H₅⁴⁺ as a regular pentagon: a two-sided bound from Temple's inequality, with the next level bounded by Sturmians

An electron moves around these fixed nuclei, with positions (x, y, z) in bohr:
  1: charge 1 at (1.7, 0, 0)
  2: charge 1 at (0.53, 1.62, 0)
  3: charge 1 at (−1.38, 1, 0)
  4: charge 1 at (−1.38, −1, 0)
  5: charge 1 at (0.53, −1.62, 0)
E is the ground-state energy. In atomic units, without the constant repulsion between the nuclei, H = −∇²/2 + V, where V is the sum over the nuclei of −(charge)/(distance from the nucleus). Write Δ for ∇².
A variational calculation with many Gaussians gives E ≈ −2.4374 (computed). It guides the search, but the proof does not rely on it. The task is to bound E from both sides, without a basis set. Proved bounds are rounded outwards at each step, and the window comes from the printed bounds.

Let E₁ be the next level among states that are even in y and z, as the lowest one is. On these states (H − E)(H − E₁) ≥ 0, as no level lies between. For a trial state with mean ⟨H⟩ < E₁ and variance σ² = ⟨H²⟩ − ⟨H⟩², that gives
  ⟨H⟩ − σ²/(E₁ − ⟨H⟩) ≤ E ≤ ⟨H⟩ (Temple's inequality).
E₁ may be replaced by a proved lower bound that is still above ⟨H⟩, but not by a variational estimate, which is too high. So first bound E₁ from below.

Let T = (k² − ∇²)/2. By the Birman–Schwinger principle, H has as many levels below −k²/2 as −kT⁻¹V has eigenvalues above k. For one nucleus of charge Z, that operator's eigenvalues are Z/n, and its eigenfunctions are the Sturmians of shell n, which are hydrogen-like orbitals that all have the exponent k. Keep the shells n ≤ N on each nucleus, and raise its other eigenvalues to Z/(N + 1). In the inner product ⟨f|T|g⟩, that gives
  −kT⁻¹V ≤ C + F,
where the number C is the sum of Z/(N + 1) over the nuclei, and F is the sum of Z(1/n − 1/(N + 1)) times the projection on each shell that is kept. F has finite rank, so its eigenvalues are those of a small matrix of the Sturmians' overlaps. These are polynomials times exponentials, such as (1 + kR) exp(−kR) for two 1s Sturmians a distance R apart. If C plus F's second largest eigenvalue on these states is at most k, then E₁ ≥ −k²/2. Here are the smallest such k, rounded up, as shells are added:
  N | size of the matrix | C | k | F's two largest eigenvalues | −k²/2, rounded down
  1 | 3 | 2.500 | 3.01 | 0.518, 0.505 | −4.531
  2 | 11 | 1.667 | 2.37 | 0.772, 0.698 | −2.809
  3 | 27 | 1.250 | 2.13 | 1.076, 0.874 | −2.269
At k = 2.13, the condition was verified in interval arithmetic, which proves E₁ ≥ −2.269.

Terms that are alike share a coefficient, and are written as sums:
  Σ is over all the nuclei
  Σ_K is over the pairs (1, 2), (1, 5), (2, 3), (3, 4) and (4, 5), 2.0 apart
Inside a sum, a is the electron's distance from the first nucleus and b from the second. So |∇a| = 1 and Δa = 2/a, and c = ∇a·∇b is the cosine of the angle between the directions to the two nuclei. Also r² = x² + y² + z².

Now take ψ = P, with P a combination of Slater-like functions, so that Hψ = VP − ΔP/2. The variance is the mean square of Hψ/ψ − ⟨H⟩, the deviation of the local energy. The tables of regions show where that is large, but do not steer the search. Each round scans a fixed list of functions, with exponents and constants sized from the variational calculation, skipping any that are nearly combinations of those in use. Of the candidates that do not raise ⟨H⟩ too far, it keeps the one that gives the least σ². The others shown are sampled afterwards, favouring a low σ² or ⟨H⟩ but leaving out near-ties with the one kept. These rounds are only computed, and the last state is then treated rigorously.

Using the computed E, draw an exponent at random near 0.9√(−2E), and round it. Start with equal orbitals on all the nuclei, P = Σ(exp(−1.9a)).
Then ⟨H⟩ ≈ −2.178 and σ² ≈ 1.9. As ⟨H⟩ is above −2.269, this gives no lower bound yet.

Round 1. The variance comes from these regions:
  region | probability | share of σ² | mean deviation there
  within 0.5 of a nucleus | 24% | 85% | 1.5
  in between | 75% | 15% | −0.5
  over 2 from every nucleus | 1% | under 0.5% | −0.43
Some of the candidates have these Laplacians:
  f = Σ_K(exp(−0.95a − 0.95b)), Δf = Σ_K((−1.9/a − 1.9/b + 1.805(1 + c)) exp(−0.95a − 0.95b)).
  f = exp(−3√(5 + r²)), Δf = (9r²/(5 + r²) + 3r²/((5 + r²)√(5 + r²)) − 9/√(5 + r²)) exp(−3√(5 + r²)).
  f = Σ_K(exp(−1.9a − 0.95b) + exp(−0.95a − 1.9b)), Δf = Σ_K((−3.8/a − 1.9/b + 0.9025(5 + 4c)) exp(−1.9a − 0.95b) + (−1.9/a − 3.8/b + 0.9025(5 + 4c)) exp(−0.95a − 1.9b)).
  f = exp(−1.9√(5 + r²)), Δf = (3.61r²/(5 + r²) + 1.9r²/((5 + r²)√(5 + r²)) − 5.7/√(5 + r²)) exp(−1.9√(5 + r²)).
With the coefficients that minimize σ² for each of the 40 candidates, the results include:
  function | its coefficient | ⟨H⟩ | σ²
  Σ_K(exp(−0.95a − 0.95b)) | 26 | −2.417 | 0.0477
  exp(−3√(5 + r²)) | 1500 | −2.319 | 0.315
  Σ_K(exp(−1.9a − 0.95b) + exp(−0.95a − 1.9b)) | 2.5 | −2.190 | 1.86
  exp(−1.9√(5 + r²)) | 110 | −2.404 | 0.0848
Keep Σ_K(exp(−0.95a − 0.95b)). Rounded, P = Σ(exp(−1.9a)) + 30 Σ_K(exp(−0.95a − 0.95b)).
Then ⟨H⟩ ≈ −2.417 and σ² ≈ 0.048. Temple's correction is about 0.048/0.15 ≈ 0.32.

Round 2. The variance comes from these regions:
  region | probability | share of σ² | mean deviation there
  within 0.5 of a nucleus | 12% | 9% | 0.10
  in between | 86% | 90% | −0.01
  over 2 from every nucleus | 2% | 1% | −0.09
Some of the candidates have these Laplacians:
  f = Σ_K((a + b)² exp(−0.95a − 0.95b)), Δf = Σ_K((4(a + b)/a − 1.9(a + b)²/a + 4(a + b)/b − 1.9(a + b)²/b + 4(1 + c) − 7.6(1 + c)(a + b) + 1.805(1 + c)(a + b)²) exp(−0.95a − 0.95b)).
  f = Σ_K(exp(−1.5a − 1.5b)), Δf = Σ_K((−3/a − 3/b + 4.5 + 4.5c) exp(−1.5a − 1.5b)).
With the coefficients that minimize σ² for each of the 38 candidates, the results include:
  function | its coefficient | ⟨H⟩ | σ²
  Σ_K((a + b)² exp(−0.95a − 0.95b)) | 0.26 | −2.4171 | 0.0311
  exp(−1.9√(5 + r²)) | 100 | −2.4363 | 0.00514
  Σ_K(exp(−1.9b)/(1 + a) + exp(−1.9a)/(1 + b)) | −1.3 | −2.4165 | 0.0310
  Σ_K(exp(−1.5a − 1.5b)) | −11 | −2.4206 | 0.0240
Keep exp(−1.9√(5 + r²)). Rounded, P = Σ(exp(−1.9a)) + 7 Σ_K(exp(−0.95a − 0.95b)) + 100 exp(−1.9√(5 + r²)).
Then ⟨H⟩ ≈ −2.436 and σ² ≈ 0.0052. Temple's correction is about 0.0052/0.17 ≈ 0.031.

Round 3. The variance comes from these regions:
  region | probability | share of σ² | mean deviation there
  within 0.5 of a nucleus | 10% | 18% | −0.04
  in between | 87% | 75% | within ±0.005
  over 2 from every nucleus | 3% | 7% | 0.11
Some of the candidates have these Laplacians:
  f = Σ_K(ab exp(−3a − 3b)), Δf = Σ_K((2a/b + 2b/a − 6a(2 + c) − 6b(2 + c) + 2c + 18ab(1 + c)) exp(−3a − 3b)).
  f = Σ(a³ exp(−1.9a)), Δf = Σ((12a − 15.2a² + 3.61a³) exp(−1.9a)).
  f = Σ_K((a − b) exp(−1.9a) + (b − a) exp(−1.9b)), Δf = Σ_K((2/a − 3.8(a − b)/a − 2/b + 3.8(c − 1) + 3.61(a − b)) exp(−1.9a) + (−2/a + 2/b − 3.8(b − a)/b + 3.8(c − 1) + 3.61(b − a)) exp(−1.9b)).
  f = Σ_K((a + b) exp(−0.95a − 0.95b)), Δf = Σ_K((2/a − 1.9(a + b)/a + 2/b − 1.9(a + b)/b − 3.8(1 + c) + 1.805(1 + c)(a + b)) exp(−0.95a − 0.95b)).
  f = Σ_K((a − b)² exp(−0.95a − 0.95b)), Δf = Σ_K((4(a − b)/a − 1.9(a − b)²/a − 4(a − b)/b − 1.9(a − b)²/b + 4(1 − c) + 1.805(1 + c)(a − b)²) exp(−0.95a − 0.95b)).
With the coefficients that minimize σ² for each of the 37 candidates, the results include:
  function | its coefficient | ⟨H⟩ | σ²
  Σ_K(ab exp(−3a − 3b)) | no gain (meaning under about 1%)
  Σ(a³ exp(−1.9a)) | −0.052 | −2.4366 | 0.00461
  Σ_K((a − b) exp(−1.9a) + (b − a) exp(−1.9b)) | 0.12 | −2.4366 | 0.00299
  Σ_K((a + b) exp(−0.95a − 0.95b)) | 0.12 | −2.4361 | 0.00505
  Σ_K((a − b)² exp(−0.95a − 0.95b)) | −2.4 | −2.4367 | 0.00291
Keep Σ_K((a − b)² exp(−0.95a − 0.95b)). Rounded, P = Σ(exp(−1.9a)) − 18 Σ_K(exp(−0.95a − 0.95b)) − 260 exp(−1.9√(5 + r²)) − 2.4 Σ_K((a − b)² exp(−0.95a − 0.95b)).
Then ⟨H⟩ ≈ −2.437 and σ² ≈ 0.0030. Temple's correction is about 0.0030/0.17 ≈ 0.018.

Round 4. The variance comes from these regions:
  region | probability | share of σ² | mean deviation there
  within 0.5 of a nucleus | 10% | 18% | 0.02
  in between | 87% | 65% | −0.007
  over 2 from every nucleus | 3% | 17% | 0.12
Some of the candidates have these Laplacians:
  f = z² exp(−1.9√(2 + r²))/(2 + r²), Δf = (2/(2 + r²) − 13.3z²/((2 + r²)√(2 + r²)) − 14z²/(2 + r²)² + 3.61r²z²/(2 + r²)² + 9.5r²z²/((2 + r²)²√(2 + r²)) + 8r²z²/(2 + r²)³) exp(−1.9√(2 + r²)).
  f = Σ_K(ab exp(−1.5a − 1.5b)), Δf = Σ_K((2a/b + 2b/a − 6a − 6b + 2c + 4.5ab − 3ac − 3bc + 4.5abc) exp(−1.5a − 1.5b)).
  f = z² exp(−1.9√(5 + r²))/(5 + r²), Δf = (2/(5 + r²) − 13.3z²/((5 + r²)√(5 + r²)) − 14z²/(5 + r²)² + 3.61r²z²/(5 + r²)² + 9.5r²z²/((5 + r²)²√(5 + r²)) + 8r²z²/(5 + r²)³) exp(−1.9√(5 + r²)).
  f = Σ(a² exp(−1.9a)), Δf = Σ((6 − 11.4a + 3.61a²) exp(−1.9a)).
With the coefficients that minimize σ² for each of the 35 candidates, the results include:
  function | its coefficient | ⟨H⟩ | σ²
  z² exp(−1.9√(2 + r²))/(2 + r²) | 15 | −2.43694 | 0.00224
  Σ_K(ab exp(−1.5a − 1.5b)) | 150 | −2.43664 | 0.00223
  z² exp(−1.9√(5 + r²))/(5 + r²) | 110 | −2.43708 | 0.00206
  Σ(a² exp(−1.9a)) | 0.21 | −2.43683 | 0.00277
Keep z² exp(−1.9√(5 + r²))/(5 + r²). Rounded, P = Σ(exp(−1.9a)) − 16 Σ_K(exp(−0.95a − 0.95b)) − 250 exp(−1.9√(5 + r²)) − 2.3 Σ_K((a − b)² exp(−0.95a − 0.95b)) + 106z² exp(−1.9√(5 + r²))/(5 + r²).
Then ⟨H⟩ ≈ −2.437 and σ² ≈ 0.0021. Temple's correction is about 0.0021/0.17 ≈ 0.012.

Round 5. The variance comes from these regions:
  region | probability | share of σ² | mean deviation there
  within 0.5 of a nucleus | 10% | 25% | 0.03
  in between | 87% | 70% | −0.005
  over 2 from every nucleus | 3% | 5% | 0.05
Some of the candidates have these Laplacians:
  f = exp(−3√(2 + r²)), Δf = (9r²/(2 + r²) + 3r²/((2 + r²)√(2 + r²)) − 9/√(2 + r²)) exp(−3√(2 + r²)).
  f = Σ_K(exp(−3a − 3b)), Δf = Σ_K((−6/a − 6/b + 18 + 18c) exp(−3a − 3b)).
  f = Σ(exp(−1.9a)/(1 + a)), Δf = Σ((−3.8/(a(1 + a)) + 3.61/(1 + a) − 2/(a(1 + a)²) + 3.8/(1 + a)² + 2/(1 + a)³) exp(−1.9a)).
  f = Σ(a exp(−3a)), Δf = Σ((2/a − 12 + 9a) exp(−3a)).
  f = Σ_K(ab exp(−0.95a − 0.95b)), Δf = Σ_K((2a/b + 2b/a − 1.9a(2 + c) − 1.9b(2 + c) + 2c + 1.805ab(1 + c)) exp(−0.95a − 0.95b)).
With the coefficients that minimize σ² for each of the 34 candidates, the results include:
  function | its coefficient | ⟨H⟩ | σ²
  exp(−3√(2 + r²)) | 83 | −2.43719 | 7.81×10⁻⁴
  Σ_K(exp(−1.9a − 0.95b) + exp(−0.95a − 1.9b)) | 3.4 | −2.43693 | 0.00174
  Σ_K(exp(−3a − 3b)) | 200 | −2.43704 | 0.00150
  Σ(exp(−1.9a)/(1 + a)) | 19 | −2.43705 | 0.00200
  Σ(a exp(−3a)) | −0.50 | −2.43707 | 0.00202
  Σ_K(ab exp(−0.95a − 0.95b)) | no gain
Keep exp(−3√(2 + r²)). Rounded, P = Σ(exp(−1.9a)) − 14 Σ_K(exp(−0.95a − 0.95b)) − 360 exp(−1.9√(5 + r²)) − 2.6 Σ_K((a − b)² exp(−0.95a − 0.95b)) + 300z² exp(−1.9√(5 + r²))/(5 + r²) + 83 exp(−3√(2 + r²)).
Then ⟨H⟩ ≈ −2.4372 and σ² ≈ 8.0×10⁻⁴. Temple's correction is about 8.0×10⁻⁴/0.17 ≈ 0.0047.

Round 6. The variance comes from these regions:
  region | probability | share of σ² | mean deviation there
  within 0.5 of a nucleus | 10% | 22% | 0.003
  in between | 87% | 52% | within ±0.0005
  over 2 from every nucleus | 3% | 26% | within ±0.005
Some of the candidates have these Laplacians:
  f = Σ(exp(−6a)), Δf = Σ((36 − 12/a) exp(−6a)).
  f = z² exp(−3√(5 + r²)), Δf = (2 + 9r²z²/(5 + r²) + 3r²z²/((5 + r²)√(5 + r²)) − 21z²/√(5 + r²)) exp(−3√(5 + r²)).
With the coefficients that minimize σ² for each of the 33 candidates, the results include:
  function | its coefficient | ⟨H⟩ | σ²
  Σ(exp(−6a)) | 0.031 | −2.43718 | 7.73×10⁻⁴
  Σ_K((a + b)² exp(−0.95a − 0.95b)) | 0.051 | −2.43733 | 6.50×10⁻⁴
  z² exp(−3√(5 + r²)) | 200 | −2.43717 | 7.52×10⁻⁴
  Σ(a³ exp(−1.9a)) | 0.083 | −2.43735 | 5.70×10⁻⁴
Keep Σ(a³ exp(−1.9a)). Rounded, P = Σ(exp(−1.9a)) − 15 Σ_K(exp(−0.95a − 0.95b)) − 400 exp(−1.9√(5 + r²)) − 2.74 Σ_K((a − b)² exp(−0.95a − 0.95b)) + 300z² exp(−1.9√(5 + r²))/(5 + r²) + 90 exp(−3√(2 + r²)) + 0.08 Σ(a³ exp(−1.9a)).
Then ⟨H⟩ ≈ −2.4373 and σ² ≈ 5.9×10⁻⁴. Temple's correction is about 5.9×10⁻⁴/0.17 ≈ 0.0035.
One more round still finds a gain, but only six rounds were planned, so stop here.

For the last state kept, integration with interval arithmetic on boxes, with separate bounds at the nuclei and far away, gives −2.43746 ≤ ⟨H⟩ ≤ −2.43722 and σ² ≤ 5.91×10⁻⁴. Temple's correction is at most 5.91×10⁻⁴/0.168 ≤ 0.00352, which proves −2.44098 ≤ E ≤ −2.43722, a window of 0.0038.